Three charged spinless bosons on a sphere around a monopole

Three charged spinless bosons move on a continuous sphere of radius R = 5 bohr, pierced evenly by three flux quanta (all Landau levels, no Zeeman term). In units of R and ħ²/mR², and with kinetic momenta π, H = Σ½πᵢ² + ΣV over three pairs, with V = 5/r along the chord r. E is the lowest level with L = 9/2.

Bounds are rounded outwards (lower ones down, upper ones up). Gaps come from the printed numbers.

Shells l = 3/2, 5/2, 7/2, 9/2, … have energies 0.75, 3.25, 6.75, 11.25, … This symmetry first occurs in the configuration (3/2)³, and has 1, 1, 2, 2, 1, 4, 2, … multiplets at kinetic energies 2.25, 4.75, 7.25, 8.25, 9.75, 10.75, 12.75, … So r ≤ 2 gives E ≥ 2.25 + 3 × 2.5 = 9.75.

In Legendre polynomials 1/r = ΣPₖ and r = 4/3 − (4/5)P₁ − (4/21)P₂ − (4/45)P₃ − … By exchange symmetry and angular momentum J, that state and the first of some other symmetries have these numbers of pairs.
pair | J | ⟨1/r⟩ = ⟨P₀⟩ + ⟨P₁⟩ + … | ⟨r⟩ | L = 9/2 | L = 5/2 | L = 3/2
(3/2)², symmetric | 1 | 1 − 11/25 + 1/25 + 3/175 = 108/175 | 176/105 | 0 | 8/5 | 21/10
(3/2)², symmetric | 3 | 1 + 9/25 + 1/25 + 1/1225 = 1716/1225 | 2288/2205 | 3 | 7/5 | 9/10
For L = 9/2, first order is 2.25 + 5 × (4.20245), so E ≤ 23.263. Bazley's V ≥ Π(ΠV⁻¹Π)⁻¹Π, with Π projecting on this configuration, puts 1/⟨r⟩ for ⟨1/r⟩, giving 2.25 + 5 × (2.89117) ≈ 16.706, but the untouched levels start at 4.75, so only that much is proved.

Projecting V + c on all products under a kinetic cut leaves the others above cut − 3c. For example 1/(V + 11.9) ≈ 0.0617 − 0.0127P₁ − 0.00842P₂ − 0.00603P₃ − … Against Rayleigh–Ritz there, relative to the Coulomb shift 13.1:
cut | multiplets | c | lower | upper | gap | time
8.25 | 4 | 0 | 8.250 | 16.866 | 66% | 9 ms
12.75 | 11 | 0 | 12.750 | 15.383 | 20% | 20 ms
17.75 | 25 | 0.8 | 15.308 | 15.346 | 0.29% | 40 ms
24.25 | 51 | 2.9 | 15.313 | 15.340 | 0.21% | 70 ms
34.75 | 106 | 6.4 | 15.317 | 15.335 | 0.14% | 0.25 s
51.25 | 226 | 11.9 | 15.320 | 15.332 | 0.092% | 2.8 s
At the last cut c = 0 would give 15.316. Altogether 15.320 ≤ E ≤ 15.332. In the trial state's main configurations, the projected (and trial) state has weight 0.473 (0.473) in (3/2)²(5/2), 0.342 (0.336) in (3/2)³, 0.079 (0.082) in (3/2)²(7/2), 0.072 (0.073) in (3/2)(5/2)² and 0.016 (0.017) in (5/2)³, and its pairs average P₁ ≈ −0.193 (−0.195), P₂ ≈ −0.104 (−0.105) and P₃ ≈ 0.009 (0.009).

The same method encloses those other symmetries' lowest levels.
symmetry | first in | first order | lowest level | against E
L = 5/2 | (3/2)³ | 2.25 + 5 × (0.98743 + 1.96114) ≈ 16.993 | [13.716, 13.729] | 1.591 to 1.616 below
L = 3/2 | (3/2)³ | 2.25 + 5 × (1.29600 + 1.26073) ≈ 15.034 | [12.8056, 12.8109] | 2.5091 to 2.5264 below